Bosons with pair hopping on the body-centred cubic lattice at filling 1

Each site of the infinite body-centred cubic lattice holds any number of bosons, n = b†b. A site has 8 neighbours.
H = −Σ_⟨ij⟩ K_ij + Σ u_i, with K_ij = b_i†b_j + 0.2b_i†²b_j² + h.c. and u = 8n(n − 1).
Bound e, the lowest energy per site at mean density ⟨n⟩ = 1.

Bounds and percentage ranges are rounded outwards (lower ends down, upper ends up). Gaps and other percentages come from the printed numbers.

Anderson's bound writes H as a sum of overlapping cluster Hamiltonians h, each at least its lowest level. Single bonds need no chemical potential here. Each h conserves N = Σ n, so small N can be diagonalized (levels at or near the minimum are rounded down, to certified floors). For the tail of large N, h is bounded by a sum of one-site floors, since K_ij ≤ κ_i + κ_j with κ = 0.8n + 0.2n².
A bond has h = −K₁₂ + (1/8)(u₁ + u₂). On |1, 1⟩, |2, 0⟩ (symmetrized) it is [0, −2; −2, 1.6]. For N = 0…3 the lowest levels are 0, −1, −1.3541, −0.857. For whole n the floor is 0.8n² − 1.8n ≥ 0.6n − 1.6 on each end, so h ≥ 0.6N − 3.2, which is at least −0.8 from N = 4 on. So e ≥ 4 × (−1.3541) ≥ −5.417.

For the star of bonds around a site, let h be 0.55u − 1.18n at the centre, plus the mean of 0.45u − 0.1n − 4K over its 8 neighbours. For N = 0…12 the lowest levels are 0, −2.126, −2.98, −3.631, −4.146, −4.55, −4.853, −5.059, −5.166, −5.1691, −5.066, −4.855, −4.536, and none is below −4.113 from there to N = 19. For whole n the floor is 3.6n² − 8.78n ≥ 0.89n − 6.07 on the centre and 0.35n² − 0.8625n ≥ 0.89n − 2.1075 on each of 8 tips, so h ≥ 0.89N − 22.93, which is at least −5.13 from N = 20 on. The stars add up to H with u replaced by u − 1.28n, so e ≥ 1.28 − 5.1691 ≥ −3.890.

Trial states bound e from above. The best Gutzwiller product of one-site states that was found has probabilities P(0), P(1), … ≈ 0.225, 0.573, 0.180, 0.021, 0.001, <0.001, … with |⟨b⟩| = 0.93. From its unrounded amplitudes, on-site energy 4.004 and hopping −7.5098 give e ≤ −3.505. Products of clusters of 2 sites, holding 1/8 of the bonds, give −3.515. Those of 4 sites, holding 1/4 of the bonds, give −3.526.

In the table, a cluster's bonds first have equal weights within a class, each with its share of its ends. Then each u, n and bond gets its own weight. The chemical potential is optimized for every entry. Sectors up to the listed N are certified one by one, on symmetric states, which hold the lowest level by Perron–Frobenius. Gaps from the reweighted bounds to −3.526 are relative to T = 7.50, the size of the hopping energy in the cluster product.
clusters | sites | N ≤ | states in the largest sector | e ≥ (equal) | e ≥ (reweighted) | gap | seconds
bonds | 2 | 24 | 13 | −5.417 | −5.417 | 25% | 0.05
4-rings | 4, 4 | 8 | 29 | −4.458 | −4.458 | 12% | 0.07
stars | 9 | 21 | 2624 | −3.897 | −3.889 | 4.8% | 1

Once averaged over the lattice's symmetries, a state has the same ⟨n⟩, ⟨u⟩ and ⟨K⟩ throughout each class, and reweighting exploits that. The optimum of the equally weighted stars has these uncertified averages:
part | averages | its best share of the class's u or K
α: 1 site of degree 8 | ⟨n⟩ = 1.00, ⟨u⟩ = 3.86 | 0.55
β: 8 sites of degree 1 | ⟨n⟩ = 1.00, ⟨u⟩ = 3.54 | 0.45
8 bonds α–β | ⟨K⟩ = 1.90 | 1.00
After reweighting, ⟨u⟩ = 3.71 on sites and ⟨K⟩ = 1.90 on bonds. Leaving the weights of n or of u unoptimized gives −3.890 or −3.897. With all weights free, also making equivalent sites agree on every P(n) up to n = 4 adds nothing visible. At the reweighted optimum (−3.889) the 9-site cluster has N = 9, and P(n) ≈ 0.213, 0.592, 0.177, 0.017, 0.001, <0.001, … on a site of degree 8, against 0.224, 0.575, 0.180, 0.020, 0.001, <0.001, … in the cluster product. Thus −3.889 ≤ e ≤ −3.526, and the Gutzwiller bound is too high by 0.28% to 5.2% of T.

With the hopping scaled by s, using reweighted stars:
s | e ≥ | Gutzwiller e ≤ | its largest |⟨b⟩|
1/4 | −0.096 | 0.000 | 0
1/2 | −0.696 | −0.374 | 0.71
3/4 | −2.098 | −1.744 | 0.87
5/4 | −5.863 | −5.462 | 0.96
As e is concave in s, the true hopping energy at s = 1 is at least (−5.863 + 3.526)/0.25 = −9.348 and at most (−3.526 + 2.098)/0.25 = −5.712.